A biaxial molecular magnet of spin 9/2 in a field along its easy axis: bounds from sums of squares

A giant spin has the anisotropy D S_z² + E′(S_x² − S_y²), with D = 1 and E′ = −0.3, so that x is its easy axis and z its hard one. The Zeeman field is (5, 0, 0). On the 10 states of S = 9/2, with [S_x, S_y] = iS_z,
H = −0.3 S_x² + 0.3 S_y² + S_z² − 5 S_x.
Bound the lowest eigenvalue E.

Bounds are rounded outwards (lower ones down, upper ones up). Gaps and percentages come from the printed numbers, unless stated otherwise.

A coherent state along the unit vector n has ⟨S_x²⟩ = 18 n_x² + 2.25, so ⟨H⟩ = −5.4 n_x² + 5.4 n_y² + 18 n_z² − 22.5 n_x + 2.25. At n = (1, 0, 0), E ≤ −25.650. At the unrounded minimum the curvatures of ⟨H⟩/S are 9.800 and 15.40, so harmonic fluctuations would lower its −25.6500 by (√15.40 − √9.800)²/4, to −25.8075 (uncertified). With m the projection on the unrounded best n, the states m = 7/2 and 5/2 lie 12.6 and 23.3 above m = 9/2, and |⟨9/2|H|5/2⟩| ≈ 2.10. Mixing m ≥ 5/2 gives E ≤ −25.8377 and m ≥ 1/2 gives E ≤ −25.8409.

Berezin–Lieb. H is an integral over coherent-state projectors, which resolve the identity, of a function found by S_x → 5.5 n_x and S_x² → 5.5·6 n_x² − 2.75. So E is at least that function's minimum on the sphere. The function is −9.9 n_x² + 9.9 n_y² + 33 n_z² − 27.5 n_x − 2.75. Adding 23.76 (n² − 1) and completing squares, E ≥ −2.75 − 23.76 − 13.75²/13.86 ≥ −40.151.

Real squares. Adding 0.8 times the Casimir S_x² + S_y² + S_z² = 24.75 gives H + 19.8 = 0.5 S_x² + 1.1 S_y² + 1.8 S_z² − 5 S_x. Completing each square, E ≥ −19.8 − 2.5²/0.5 ≥ −32.300. Equality would need the sharp values S_x = 5, S_y = 0 and S_z = 0, against ΔS_y ΔS_z ≥ |⟨S_x⟩|/2 = 2.5.

Complex squares are positive too, and bring in the commutators:
A = 0.41 S_x − 1.843, A†A = 0.1681 S_x² − 1.51126 S_x + 3.396649,
B = 1.71 S_z − 1.314 iS_y, B†B = 1.726596 S_y² + 2.9241 S_z² − 2.24694 S_x.
With 0.71 times the Casimir,
H + 17.5725 = 0.41 S_x² + 1.01 S_y² + 1.71 S_z² − 5 S_x = A†A/0.41 + B†B/1.71 + r S_y² − 1.843²/0.41,
where r = 1.01 − 1.314²/1.71 ≈ 0.00029 > 0. So E ≥ −17.5725 − 1.843²/0.41 ≥ −25.858.

Diagonalization gives E ≤ −25.840965, which is about 0.191 below the best coherent state's −25.6500. Gaps are shares of that 0.191. The ground state's unrounded moments give ⟨A†A/0.41⟩ ≈ 0.014, ⟨B†B/1.71⟩ ≈ 0.0012 and ⟨r S_y²⟩ ≈ 0.00084. The harmonic estimate is too high by 18%. The best sums of squares of polynomials of degree d in the spin give these bounds, beside the (uncertified) moments of their dual solutions. Each row has its own certificate, which isn't printed, so d = 1 can beat the rounded squares above.
d | operators | E ≥ | gap | ⟨S_x²⟩ | ⟨S_y²⟩ | ⟨S_z²⟩ | ⟨S_x⟩ | time
1 | 4 | −25.856103 | 7.9% | 20.11 | 2.92 | 1.72 | 4.48 | 20 ms
2 | 9 | −25.840970 | 0.0026% | 20.13 | 2.86 | 1.76 | 4.48 | 60 ms
exact | – | −25.840966 | – | 20.13 | 2.86 | 1.76 | 4.48 | –

For other spins, with the linear terms multiplied by S/4.5, the energy, that scale and each method's gap are below. The row S = 9/2 uses the figures above, and the others unrounded ones.
S | E ≤ | scale | Berezin–Lieb | real squares | d = 1 | d = 2
2 | −4.433 | 0.0891 | 7728% | 3155% | 16% | 0.14%
9/2 | −25.840 | 0.191 | 7492% | 3382% | 7.9% | 0.0026%
9 | −108.826 | 0.376 | 7357% | 3467% | 4.1% | ≤0.01%
18 | −446.247 | 0.747 | 7281% | 3509% | 2.1% | ≤0.01%